Bounds on the spin states of a ligand-bridged chain of ions of spin 1, 1/2 and 1, with a hole

The cluster has seven orbitals and eight electrons, with model parameters in eV:
- ions A and C: orbitals d₁ and d₂ at ε = −12; U = 8, J = 1
- ligands L and M: orbital p at ε = 0; no interaction
- ion B: orbital d₁ at ε = −6; U = 8
Each atom has Σ εᵢnᵢ + U Σ nᵢ↑nᵢ↓, plus Kanamori's (U − 5J/2)nᵢnⱼ − 2J Sᵢ·Sⱼ + J(c†ᵢ↑c†ᵢ↓cⱼ↓cⱼ↑ + h.c.) for each pair of its orbitals. The hopping −t Σσ (c†ᵢσ cⱼσ + h.c.) has t = 1 for A(d₁)–L(p), B(d₁)–L(p), B(d₁)–M(p) and C(d₁)–M(p).

E(S) is this finite model's lowest energy with total spin S, measured from −44 eV, the rounded minimum without hopping. Which spin is lowest, and how much of the Hilbert space does a proof need?

Bounds are rounded outwards (lower ones down, upper ones up, after a tiny safety margin that can shift even round values). Differences and percentages come from the printed numbers.

Write n(s) for an atom with n electrons and spin s. The atomic multiplets used below are
- A and C: 1(1/2) at −12; 2(1) at −19; 2(0) at −17; 3(1/2) at −17
- L and M: 0 for any filling
- B: 0(0) at 0; 1(1/2) at −6; 2(0) at −4

Sort the states of spin S into classes by the multiplet on each atom, merging classes that differ by a symmetry of the bond pattern. If a state's parts have lengths xₖ, then ⟨H⟩ ≥ Σ fₖxₖ² − 2Σ τₖₗxₖxₗ, where fₖ is class k's atomic energy and τₖₗ, for l < k, is the norm of the hopping between two classes. So this comparison matrix's lowest eigenvalue bounds E(S) from below. H also conserves the parity of the electron count in each of {A(d₁), L(p), B(d₁), M(p), C(d₁)}, A(d₂) and C(d₂), so each parity sector can have its own matrix, and E(S) is at least the least of their bounds. Numerically a lowest state lies in (even, odd, odd) for S = 0 and 3. There the matrix has 42 classes for S = 0 and three classes for S = 3, of which the table lists the main ones.

class | A L B M C | f | τ to earlier rows, S = 0 | τ to earlier rows, S = 3 | x² at the bound, S = 0 | true weight
1 | 2(1) 2(0) 1(1/2) 1(1/2) 2(1) | 0 | – | – | 0.460 | 0.499
2 | 2(1) 1(1/2) 1(1/2) 2(0) 2(0) | 2 | – | no such state | 0.011 | 0.001
3 | 2(1) 1(1/2) 2(0) 1(1/2) 2(1) | 2 | 1.41 to 1 | 1.41 to 1 | 0.091 | 0.106
4 | 2(1) 2(0) 1(1/2) 1(1/2) 2(0) | 2 | – | no such state | 0.006 | 0.007
5 | 2(1) 2(0) 2(0) 0(0) 2(1) | 2 | 1.41 to 1 | no such state | 0.052 | 0.050
6 | 3(1/2) 0(0) 1(1/2) 2(0) 2(1) | 2 | 1.22 to 1, 0.707 to 4 | no such state | 0.080 | 0.081
7 | 3(1/2) 1(1/2) 1(1/2) 1(1/2) 2(1) | 2 | 1.00 to 1, 1.00 to 2 | 1.00 to 1 | 0.129 | 0.107
8 | 3(1/2) 0(0) 2(0) 1(1/2) 2(1) | 4 | 1.73 to 3, 1.00 to 6, 1.41 to 7 | no such state | 0.051 | 0.050
9 | 3(1/2) 1(1/2) 1(1/2) 0(0) 3(1/2) | 4 | 1.00 to 6, 1.22 to 7 | no such state | 0.023 | 0.019
10 | 3(1/2) 1(1/2) 2(0) 0(0) 2(1) | 4 | 1.00 to 5, 1.41 to 7 | no such state | 0.013 | 0.010
11 | 2(1) 2(0) 0(0) 2(0) 2(1) | 6 | 2.00 to 1 | no such state | 0.029 | 0.026
12 | 3(1/2) 0(0) 2(0) 0(0) 3(1/2) | 6 | 1.73 to 8, 2.00 to 9 | no such state | 0.007 | 0.006
13 | 2(1) 2(0) 1(1/2) 2(0) 1(1/2) | 7 | 1.22 to 1, 0.707 to 4 | no such state | 0.011 | 0.011
14 | 3(1/2) 1(1/2) 0(0) 2(0) 2(1) | 8 | 1.00 to 6, 1.41 to 7, 1.41 to 11 | no such state | 0.010 | 0.008
the rest | … | … | … | … | 0.027 | 0.019

With their entries unrounded, the whole matrices' lowest eigenvalues are at least −2.835 and −1.001. Next, keep all states below a cut in f. Alone they give an upper bound. Keeping their coupling to the rest, whose own block is replaced by floors from its comparison matrix, gives a lower bound. For S = 0 the cuts keep 4, 36, 108, 253 and 397 of 490 states. The last row is a verified diagonalization, and the others took 3.5 s in all.

method | E(0) | E(1) | E(2) | E(3)
classes by charge alone | ≥ −3.286 | ≥ −3.275 | ≥ −3.017 | ≥ −1.001
classes by multiplet | ≥ −2.932 | ≥ −2.987 | ≥ −2.744 | ≥ −1.001
classes by multiplet and parity | ≥ −2.835 | ≥ −2.867 | ≥ −2.680 | ≥ −1.001
cut at 1 eV | [−2.835, 0.001] | [−2.867, 0.001] | [−2.680, 0.001] | [−1.001, 0.001]
cut at 3 eV | [−2.835, −1.612] | [−2.867, −1.605] | [−2.580, −1.589] | [−1.001, −0.999]
cut at 6 eV | [−2.740, −1.975] | [−2.662, −1.950] | [−2.315, −1.835] | [−1.001, −0.999]
cut at 10 eV | [−2.495, −2.463] | [−2.458, −2.429] | [−2.314, −2.305] | [−1.001, −0.999]
cut at 16 eV | [−2.495, −2.493] | [−2.458, −2.456] | [−2.314, −2.313] | [−1.001, −0.999]
all states | [−2.4941, −2.4940] | [−2.4573, −2.4572] | [−2.3134, −2.3133] | [−1.0001, −0.9999]

For S = 0 the multiplet bound in the sector shown misses the last row's upper end by 0.341 eV, or 14% of |E(0)|, which measures the gain from hopping. Making the true state's couplings between classes all negative changes nothing, so the slack comes from its parts not attaining the norms and floors. The ground state is a singlet, and the triplet is 36.7 to 36.9 meV higher. Given its upper bound, the rows down to the cut at 10 eV already exclude the other spins shown. Comparing the bounds by multiplet and parity with each other would wrongly favour S = 1.

With every hopping scaled, the bound by multiplet and parity and a numerical eigenvector give these brackets.

factor | E(0) | E(1) | E(2) | E(3) | width/|E(0)|
0.25 | [−0.246, −0.215] | [−0.246, −0.214] | [−0.244, −0.211] | [−0.08973, −0.08972] | 14%
0.5 | [−0.885, −0.774] | [−0.887, −0.767] | [−0.866, −0.749] | [−0.32288, −0.32287] | 14%
1.5 | [−5.240, −4.655] | [−5.330, −4.595] | [−4.826, −4.174] | [−1.78389, −1.78388] | 13%
2 | [−7.854, −7.036] | [−8.008, −6.971] | [−7.109, −6.170] | [−2.60556, −2.60555] | 12%